Consistent marginals for the spin-(½, 1) XY chain

Each cell n ∈ ℤ has spins aₙ and bₙ of lengths ½ and 1 (ħ = 1), and

H = Σₙ [aˣₙbˣₙ + bˣₙaˣₙ₊₁ + 0.25 (aʸₙbʸₙ + bʸₙaʸₙ₊₁)].

Bound the ground-state energy per cell, e, by requiring a cluster's density matrix to look translation invariant.

Gaps and percentages come from the printed, rounded numbers, unless stated otherwise.

On the consecutive sites a₁, b₁, a₂, b₂ (written a₁…b₂), sharing each term equally among its copies gives

K = (1/2) (aˣ₁bˣ₁ + aˣ₂bˣ₂) + bˣ₁aˣ₂ + (1/8) (aʸ₁bʸ₁ + aʸ₂bʸ₂) + (1/4) bʸ₁aʸ₂,

whose translates add up to H. The sectors of K begin at −1.010498 for even parity of the number of steps down from all spins up and −1.010713 for odd. So e ≥ −1.01072 (bounds are verified and rounded outwards). Averaged over translations, the true state has the same reduced density matrix (marginal) on a₁b₁ and a₂b₂, and minimizing ⟨K⟩ under that condition raises the bound to −1.00816. To see what matters, each row below requires one more operator to have the same mean on all its copies in the cluster. Each was picked for its gain and simplicity, from up to 13 tried at that step. Any last rows that gained almost nothing are left out.

operator | copies' means in the previous optimal density matrix | e ≥ | part of the full gain so far
(bˣₙ)² | 0.991, 0.999 | −1.00941 | 51%
aˣₙbˣₙ | −0.497, −0.493 | −1.00816 | 100%

The multipliers of these conditions add terms that cancel between translates. Rounded, they give the certificate

K′ = 0.05 aˣ₁bˣ₁ + 0.95 aˣ₂bˣ₂ + bˣ₁aˣ₂ + 0.125 aʸ₁bʸ₁ + 0.125 aʸ₂bʸ₂ + 0.25 bʸ₁aʸ₂ − 0.45 (bˣ₁)² + 0.45 (bˣ₂)².

The sectors of K′ begin at −1.007994 for even parity and −1.008182 for odd. So e ≥ −1.00819. The last row's −1.00816 uses the multipliers before rounding, in a separate certificate.

On b₁…b₃, equal shares give −1.009193, and equal marginals on b₁a₂b₂ and b₂a₃b₃ give −1.007900.

operator | copies' means in the previous optimal density matrix | e ≥ | part of the full gain so far | lost if only this row is dropped (from unrounded values)
aᶻₙbᶻₙ | −0.031, −0.041 | −1.009100 | 7% | 60%
(bˣₙ)² | 0.996, 0.995, 0.997 | −1.008696 | 38% | 84%
bʸₙaʸₙ₊₁ | −0.044, −0.025 | −1.007939 | 97% | 59%
bᶻₙbᶻₙ₊₁ | −0.001, −0.005 | −1.007932 | 98% | 0.5%

Rounded, the multipliers of these conditions give

K″ = 0.5 aˣ₂bˣ₂ + 0.5 aˣ₃bˣ₃ + 0.5 bˣ₁aˣ₂ + 0.5 bˣ₂aˣ₃ + 0.125 aʸ₂bʸ₂ + 0.125 aʸ₃bʸ₃ + 0.06 bʸ₁aʸ₂ + 0.19 bʸ₂aʸ₃ + 0.06 aᶻ₂bᶻ₂ − 0.06 aᶻ₃bᶻ₃ + 0.24 (bˣ₁)² − 0.48 (bˣ₂)² + 0.24 (bˣ₃)².

The multiplier of bᶻₙbᶻₙ₊₁ rounds to zero. The sectors of K″ begin at −1.007949 for even parity and −1.007941 for odd. So e ≥ −1.007949. The last row's −1.007932 uses the multipliers before rounding, and the full −1.007900 uses all the conditions, in separate certificates.

Matrix-product states of bond dimension χ give e ≤ −1.007881 (χ = 2) and −1.007885 (χ = 4 to 32). The best product state found has −1.000000, so the correlation energy is about 0.007885. The table's three lower bounds impose no condition, equal means for the terms of H, and equal marginals. The gap from the third to −1.007885 is given relative to the correlation energy.

best cluster tried of each length | states | no condition | terms of H | marginals | gap | time
b₁a₂b₂ | 18 | −1.0106 | −1.0106 | −1.0106 | 34% | 0.01 s
a₁…b₂ | 36 | −1.01072 | −1.0094 | −1.00816 | 3.5% | 0.02 s
b₁…b₃ | 108 | −1.009193 | −1.00821 | −1.007900 | 0.19% | 0.06 s
a₁…b₃ | 216 | −1.0097 | −1.007907 | −1.007887 | 0.025% | 0.3 s

Hence −1.007887 ≤ e ≤ −1.007885. The lower bound comes from the marginals on a₁…b₃, by a separate certificate that is not printed.

uncertified mean | optimum on 4 spins | on 6 | trial state
aˣₙbˣₙ | −0.496 | −0.496 | −0.496
bˣₙaˣₙ₊₁ | −0.496 | −0.496 | −0.496
aʸₙbʸₙ | −0.034 | −0.032 | −0.032
bʸₙaʸₙ₊₁ | −0.034 | −0.032 | −0.032
(bˣₙ)² | 0.996 | 0.996 | 0.996

The optimum has entropy under 0.01 bits on a₁…b₂ but 1.04 on a₁b₁, a drop that no translation-invariant state can have. On a₁…b₃ the drop is 0.039 bits.

With coefficient g on O = aʸₙbʸₙ + bʸₙaʸₙ₊₁, equal marginals within a₁…b₃ and freshly optimized trial states with χ ≤ 16 give:

g | e ≥ | e ≤ | product state | gap | ⟨O⟩ at the optimum | in the trial state
0.125 | −1.001958 | −1.001957 | −1.000000 | 0.051% | −0.031 | −0.031
0.25 | −1.007887 | −1.007885 | −1.000000 | 0.025% | −0.064 | −0.064
0.375 | −1.017970 | −1.017954 | −1.000000 | 0.089% | −0.098 | −0.098
0.5 | −1.03260 | −1.03248 | −1.00000 | 0.37% | −0.137 | −0.135
0.75 | −1.0802 | −1.0774 | −1.0000 | 3.6% | −0.260 | −0.231